⁵³Fe in the s1/2–d3/2–f7/2 shell model with a surface delta force, spin 11/2

⁵³Fe is modelled as twelve protons and 13 neutrons outside an inert ²⁸Si core, in the finite basis of the orbits 1s1/2, 0d3/2 and 0f7/2 at ε = 0, 1.3 and 3.6 MeV. They interact only through the surface delta force −4πA δ(Ω₁₂), with all radial integrals set to 1 and A = 0.3 MeV for pairs of isospin 0 and 0.5 MeV for isospin 1. Bound E, the lowest of the 18 levels with spin I = 11/2 and either parity.

Bounds are rounded outwards (lower ones down, upper ones up). Gaps come from the printed numbers, and each set of other percentages is rounded to sum to 100%, counting any unlisted rest.

Some diagonal elements of the interaction V, in MeV:
d3/2–d3/2, J = 0…3: −1.00, −0.36, −0.20, −0.36
d3/2–f7/2, J = 2…5: −1.03, −0.34, −0.23, −0.44 (T = 0) and 0, −0.19, 0, −0.61 (T = 1)
f7/2–f7/2, J = 0…7: −2.00, −0.63, −0.48, −0.30, −0.23, −0.28, −0.12, −0.49
Between J = 0 pairs in s1/2, d3/2, f7/2, V ≈ [−0.50, −0.71, −1.00; −0.71, −1.00, −1.41; −1.00, −1.41, −2.00].

Average over all determinants of protons (s1/2)² (d3/2)⁴ (f7/2)⁶, neutrons (s1/2)² (d3/2)⁴ (f7/2)⁷. Pair counts times means of the unrounded V, isospin 0 then 1, are 3·(−0.30000) + 3·(−0.50000) for s1/2–s1/2, 8·(−0.45000) + 24·(−0.25000) for s1/2–d3/2, 13·(−0.45000) + 39·(−0.25000) for s1/2–f7/2, 10·(−0.36000) + 18·(−0.33333) for d3/2–d3/2, 26·(−0.45000) + 78·(−0.25000) for d3/2–f7/2 and 23.625·(−0.40000) + 54.375·(−0.28571) for f7/2–f7/2. With Σε = 57.2, this centroid, taken without regard to spin, is −36.19.

H is the sum over 300 pairs of V + (ε₁ + ε₂)/24, whose lowest eigenvalues, with their (J, T), are at least −3.302 (0⁺, 1), −1.206 (1⁺, 0), −0.916 (2⁺, 1) and −0.825 (2⁻, 0). So E ≥ 300·(−3.302) ≥ −990.60. By Sasaki's bound one pair state holds at most (25 − 1)/2 = 12 pairs, so filling the multiplets gives E ≥ 36·(−3.302) + 36·(−1.206) + 180·(−0.916) + 48·(−0.825) ≥ −366.77.

Minimizing ⟨H⟩ over two-body density matrices that obey necessary conditions gives a lower bound. Coupled to good angular momentum, the matrix has 47 entries, with ⟨I²⟩ = 143/4 (which fixes the spin only on average) and ⟨T²⟩ ≥ 3/4. D, Q and G require ⟨O†O⟩ ≥ 0 for O = aa, a†a† and a†a, and T1 and T2 require ⟨O†O + OO†⟩ ≥ 0 for a†a†a† and a†a†a, in blocks labelled by the rank, parity and isospin of O. Where a row's optimum clearly violates a block not yet imposed, one is named.
conditions | blocks, largest size | E ≥ | gap | violated eigenvalue | time
D | 18, 4 | −635.83 | 17125% | G(1⁺, 0): −39 | 50 ms
DQ | 36, 4 | −40.27 | 109% | G(1⁺, 0): −0.030 | 70 ms
DG | 42, 5 | −41.55 | 146% | Q(1⁺, 0): −0.18 | 0.1 s
DQG | 60, 5 | −39.50 | 87% | T2(7/2⁻, 1/2): −0.077 | 0.1 s
+T1 | 93, 13 | −39.50 | 87% | T2(7/2⁻, 1/2): −0.077 | 0.1 s
+T2 | 132, 38 | −38.94 | 71% | – | 0.8 s
From above, diagonalization in the better parity sector (16 states, 90 ms) gives −36.45. So −38.94 ≤ E ≤ −36.45 MeV, with the lower bound from the +T2 row, whose own certificate isn't printed. Gaps to that upper bound are shares of 3.50 MeV, the depth of V's lowest eigenvalue.

In the trial state, the DQG certificate's squares make up its gap of 3.05 MeV (Q 69%, G 31%). Of its 24 G blocks, these matter most. Listed, from unrounded values, are the lowest eigenvalue at the DQ optimum, the MeV lost if the block is dropped, its squares' value in the trial state, and the main transitions in its leading square.
block | eigenvalue | loss | value | transitions
(1⁺, 1) | −0.02 | 0.14 | 0.70 | 98% f7/2→f7/2
(1⁺, 0) | −0.03 | 0.024 | 0.03 | 42% d3/2→d3/2, 34% s1/2→s1/2, 15% d3/2→s1/2
(2⁺, 0) | −0.02 | 0.014 | 0.02 | 64% d3/2→s1/2, 36% s1/2→d3/2
(3⁺, 0) | −0.03 | 0.0071 | 0.02 | 100% d3/2→d3/2
(5⁻, 0) | −0.02 | 0.0058 | 0.10 | 90% f7/2→d3/2, 10% d3/2→f7/2
(3⁻, 0) | −0.02 | 0.0055 | 0.05 | 87% f7/2→s1/2, 7% f7/2→d3/2, 5% s1/2→f7/2

The orbits' occupations (uncertified), and the number of pairs in the fullest J = 0 isotriplet:
optimum | s1/2 | d3/2 | f7/2 | pairs
DQ | 3.92 | 7.76 | 13.32 | 3.85
DQG | 3.96 | 7.85 | 13.19 | 3.52
+T1 | 3.96 | 7.85 | 13.19 | 3.52
+T2 | 3.96 | 7.87 | 13.17 | 3.30
diagonalization | 3.99 | 7.98 | 13.02 | 2.99

The lowest level of each of these spins, with the same H, has these two lower bounds and upper bound:
I | DQG | +T2 | E ≤
1/2 | −39.94 | −39.85 | −36.00
3/2 | −39.96 | −39.81 | −36.49
5/2 | −39.97 | −39.73 | −36.39
7/2 | −39.94 | −39.59 | −38.72
9/2 | −39.85 | −39.31 | −36.66
11/2 | −39.50 | −38.94 | −36.45
13/2 | −38.94 | −38.49 | −36.17
These figures can't order I = 1/2, 3/2, 5/2, 9/2 or 11/2 against I = 7/2. Above the I = 7/2 level, I = 13/2 lies at 0.23 to 3.42 MeV. A mixture of the I = 7/2 and 13/2 trial states has the same ⟨I²⟩ as I = 11/2 and an energy of at most −37.17, so no further positivity condition could lift that spin's bound above that energy.